TM gap above band 2 of a rectangular photonic crystal of round rods, with plane group pg

Light in the plane of an infinite crystal obeys −∇²E = (2πν)² εE, for the field perpendicular to the plane, where ν is 1 over the vacuum wavelength. The cell is spanned by perpendicular vectors of lengths 1 and 1.25. With centres in fractional coordinates, ε = 16 in discs of radius 0.09 centred at (0.1, 0.85) and (0.9, 0.35); ε = 16 in discs of radius 0.18 centred at (0.35, 0.3) and (0.65, 0.8); and ε = 1 elsewhere. Bound max ν₂(k) and min ν₃(k) over the Brillouin zone.

Bounds, including that on |k|, are rounded outwards (lower ones down, upper ones up). So are the percentages that bound gap/midgap, which come from the printed bounds on ν.

Wave vectors are listed in the reciprocal basis, so exp(2πi G·r) is periodic for integers G = (h, j), and |G|² = h² + 0.64j². The discs fill f = 2×π×0.09²/1.25 ≈ 0.04072 and 2×π×0.18²/1.25 ≈ 0.1629 of the cell. So ε has mean 4.054 and Fourier coefficients 15 × Σ f F S, where F = 2J₁(x)/x at x = 2π|G| × radius, and S is the mean of exp(−2πi G·r) over the centres. These are the first few, with each entry calculated from unrounded values:

G | G² | x | F | S | coefficient
(0, 1) | 0.64 | 0.45, 0.90 | 0.975, 0.901 | 0, 0 | 0
(1, 0) | 1 | 0.57, 1.13 | 0.961, 0.848 | 0.809, −0.588 | −0.744
(1, 1) | 1.64 | 0.72, 1.45 | 0.936, 0.760 | 0.476 − 0.345i, −0.769 + 0.25i | −1.156 + 0.267i
(0, 2) | 2.56 | 0.90, 1.81 | 0.901, 0.643 | −0.309 + 0.951i, −0.809 + 0.588i | −1.441 + 1.446i
(1, 2) | 3.56 | 1.07, 2.13 | 0.864, 0.529 | −0.25 + 0.769i, 0.476 − 0.345i | 0.483 − 0.040i
(2, 0) | 4 | 1.13, 2.26 | 0.848, 0.483 | 0.309, −0.309 | −0.205
(2, 1) | 4.64 | 1.22, 2.44 | 0.826, 0.421 | 0.769 − 0.559i, 0.905 − 0.294i | 1.317 − 0.584i

Write [g] for a function's matrix in the kept plane waves. Ritz's method, with [ε], gives upper bounds. By Cauchy–Schwarz, multiplication by a positive g is at least the operator that is [1/g]⁻¹ on those waves and 0 on the rest. Apply that to g = c − ε, with a constant c > 16. The omitted waves then decouple and see ε = c. So replacing [ε] by c − [1/g]⁻¹ gives lower bounds, so long as each omitted wave has |k + G|² ≥ cν².

Symmetry and time reversal leave 1/4 of the zone, a quadrilateral with corners Γ = (0, 0), Y = (0, 1/2), X = (1/2, 0) and S = (1/2, 1/2). There |k| ≤ 0.6404, so c = (least omitted |G| − 0.6404)²/0.46², rounded down, serves up to ν = 0.46. Where a coarse search puts the edges:

waves | next G² | c | ν₂ at (1/8, 0) | ν₃ at (1/2, 3/8) | time
15 | 4 | 8.73 | ≤ 0.292, no lower bound | ≤ 0.368, no lower bound | 5 ms
47 | 11.56 | 35.9 | [0.2759, 0.2835] | [0.331, 0.352] | 14 ms
133 | 35.24 | 132 | [0.28219, 0.28310] | [0.3468, 0.3491] | 80 ms
353 | 89.96 | 369 | [0.28283, 0.28305] | [0.34834, 0.34886] | 0.95 s

With 353 waves, the symmetry points and corners have:

k | vacuum ν² | ν₂ | ν₃
Γ | 0, 16/25 (×2) | [0.282, 0.283] | [0.423, 0.424]
Y | 4/25 (×2), 29/25 (×4) | [0.187, 0.188] | [0.428, 0.430]
X | 1/4 (×2), 0.89 (×4) | [0.245, 0.246] | [0.358, 0.360]
S | 0.41 (×4) | [0.248, 0.250] | [0.357, 0.359]

The quadratic form is convex in k. So on a triangle, the top Ritz value in the centre's two lowest states is greatest at a corner, and bounds ν₂ from above. Five triangles give ν₂ ≤ 0.3038:

corners | its ν there
Γ, (0, 1/4), (1/4, 1/4) | 0.2971, 0.2608, 0.2697
Γ, X, (1/4, 1/4) | 0.3038, 0.2863, 0.2758
(0, 1/4), Y, (1/4, 1/4) | 0.2584, 0.1983, 0.2747
(1/4, 1/4), Y, S | 0.2737, 0.2021, 0.2852
(1/4, 1/4), X, S | 0.2868, 0.2668, 0.2805

For ν₃, take the lower-bound form, replace it by its tangent in k at the centre, and add a large penalty, of rank two, on its own two lowest states there. The least eigenvalue is then at most ν₃², and concave in k, so it's least at a corner. Five triangles give ν₃ ≥ 0.3126:

corners | its ν there
Γ, Y, (1/4, 1/4) | 0.4133, 0.4120, 0.3724
Γ, (1/4, 0), (1/4, 1/4) | 0.4154, 0.3798, 0.3747
(1/4, 0), X, (1/4, 1/4) | 0.3792, 0.3361, 0.3649
(1/4, 1/4), Y, S | 0.3747, 0.4101, 0.3126
(1/4, 1/4), X, S | 0.3606, 0.3356, 0.3226

Now bisect the worst cell repeatedly, each half keeping its parent's bound if that is better.

triangles | max ν₂ ≤ | min ν₃ ≥ | gap/midgap ≥ | time
2 + 2 | 0.3265 | 0.2819 | not proved | 0.7 s
5 + 5 | 0.3038 | 0.3126 | 2.8% | 2.3 s
20 + 20 | 0.2850 | 0.3454 | 19.1% | 9.9 s
80 + 80 | 0.2831 | 0.3476 | 20.4% | 40 s

So 0.2831 < ν < 0.3476 has no TM mode. Conversely ν₂ ≥ 0.28283 at (1/8, 0) and ν₃ ≤ 0.3483 at (1/2, 5/16), which encloses both edges and limits the ratio to 20.8%. Before rounding, the cutoff's uncertainty in those two levels makes up 85% of the enclosures' combined width. Those two Ritz states hold 96% and 80% of their electric energy where ε = 16.

TE modes fill this gap: band 1 runs from 0 at Γ to above 0.457 at S.

With 147 waves and other sizes:

radius | max ν₂ | min ν₃
0.075, 0.165 | [0.296, 0.298] | [0.380, 0.385]
0.085, 0.175 | [0.286, 0.288] | [0.356, 0.360]
0.095, 0.185 | [0.277, 0.279] | [0.334, 0.339]
0.105, 0.195 | [0.269, 0.271] | [0.315, 0.319]

Raising ε anywhere lowers every frequency, so 0.298 < ν < 0.315 stays free of TM modes even if each radius errs independently by up to 0.015.